A Delsarte–Yudin test of the tensor product of simplices with 5 and 8 vertices as a ground state of 1/r² on S²⁷

N = 40 classical particles lie on the unit sphere in ℝ²⁸, and r is the chord between two. The energy E sums 1/r² over all 780 pairs, and E₀ is its minimum. The candidate is the tensor products of unit vectors to the vertices of regular simplices of 5 and 8 points.

Bounds are rounded outwards (lower ones down, upper ones up) after allowing for numerical error, which can move even a round value. Unlike other decimals, differences from a bound (also as percentages) use its printed value, and shares of the slack are rounded so that they add up.

Inner products multiply. Changing a factor contributes −1/4 and −1/7 respectively, in 4 and 7 ways.

With t = x·y = 1 − r²/2, a pair has f(t) = 1/(2 − 2t). The zonal polynomials of S²⁷ are P₁ = t, P₂ = (28t² − 1)/27, P₃ = (10t³ − t)/9, P₄ = (320t⁴ − 60t² + 1)/261, P₅ = (1088t⁵ − 320t³ + 15t)/783, … Decimals are calculated from unrounded values, and then rounded.
t | partners n | f | P₂ | P₃ | P₄ | P₅
−1/4 | 4 | 2/5 | 1/36 | 1/96 | −1/174 | 1/4176
−1/7 | 7 | 7/16 | −1/63 | 13/1029 | −73/208887 | −7141/4386627
1/28 | 28 | 14/27 | −1/28 | −43/10976 | 17/4802 | 179/268912
So E/N = ½ Σ n f = 41431/4320. The candidate's structure factors S_k = 1 + Σ n P_k are S₁ = 0, S₂ = 0, S₃ = 50/49, S₄ = 10680/9947, S₅ = 70200/69629, so it's a 2-design. Any configuration's S_k are sums of squares, and for h = Σ c_k P_k,
2E/N = 40c₀ − h(1) + Σ n (f − h) + Σ_(k≥1) c_k S_k.
A bound needs h ≤ f and c₁, c₂, … ≥ 0.

Interpolating f at its own −1/4, −1/4, −1/7, −1/7, 1/28, 1/28 gives Newton coefficients 2/5, 8/25, 7/25, 49/200, 343/1350, 4802/18225, and h = 224413/432000 + (239243/432000) P₁ + (12181/21600) P₂ + (237209/459000) P₃ + (9947/27000) P₄ + (69629/367200) P₅. It proves E₀/N ≥ 9.0334, and misses the candidate by (c₃S₃ + c₄S₄ + c₅S₅)/2 ≈ 0.557.

In an ideal 2-design, the 39 partners would have Σt = −1, Σt² = 3/7. Radau quadrature puts them at −1 and the root of 133t + 2, that is at −1, −0.015, with weights 0.42, 38.58. Let h touch f nearby. The divided differences of f at −1, 0, 0 are
order 0: 1/4, 1/2, 1/2
order 1: 1/4, 1/2
order 2: 1/4
Newton's products expand as
t + 1 = 1 + P₁
(t + 1)t = 1/28 + P₁ + (27/28) P₂
So h = 57/112 + (1/2) P₁ + (27/112) P₂. The slack f − h = (1/4)(t + 1)t²/(1 − t) is nonnegative on [−1, 1). Hence E₀/N ≥ (40c₀ − h(1))/2 = (40 × 57/112 − 5/4)/2, and
9.5535 ≤ E₀/N ≤ 9.5906.

These bounds differ by 0.0371, which is 6.8% of the 0.549 saved over random positions. Of the slack, 50.8% comes from t = −1/4, 36.2% from t = −1/7 and 13.0% from t = 1/28. The candidate is not a ground state: numerical descent reaches a verified E/N ≤ 9.5751, which is below the candidate's E/N by 0.0154, or 42% of the gap. So 9.5535 ≤ E₀/N ≤ 9.5751.

Lower degrees give 9.506 (degree 1, contacts at −0.026).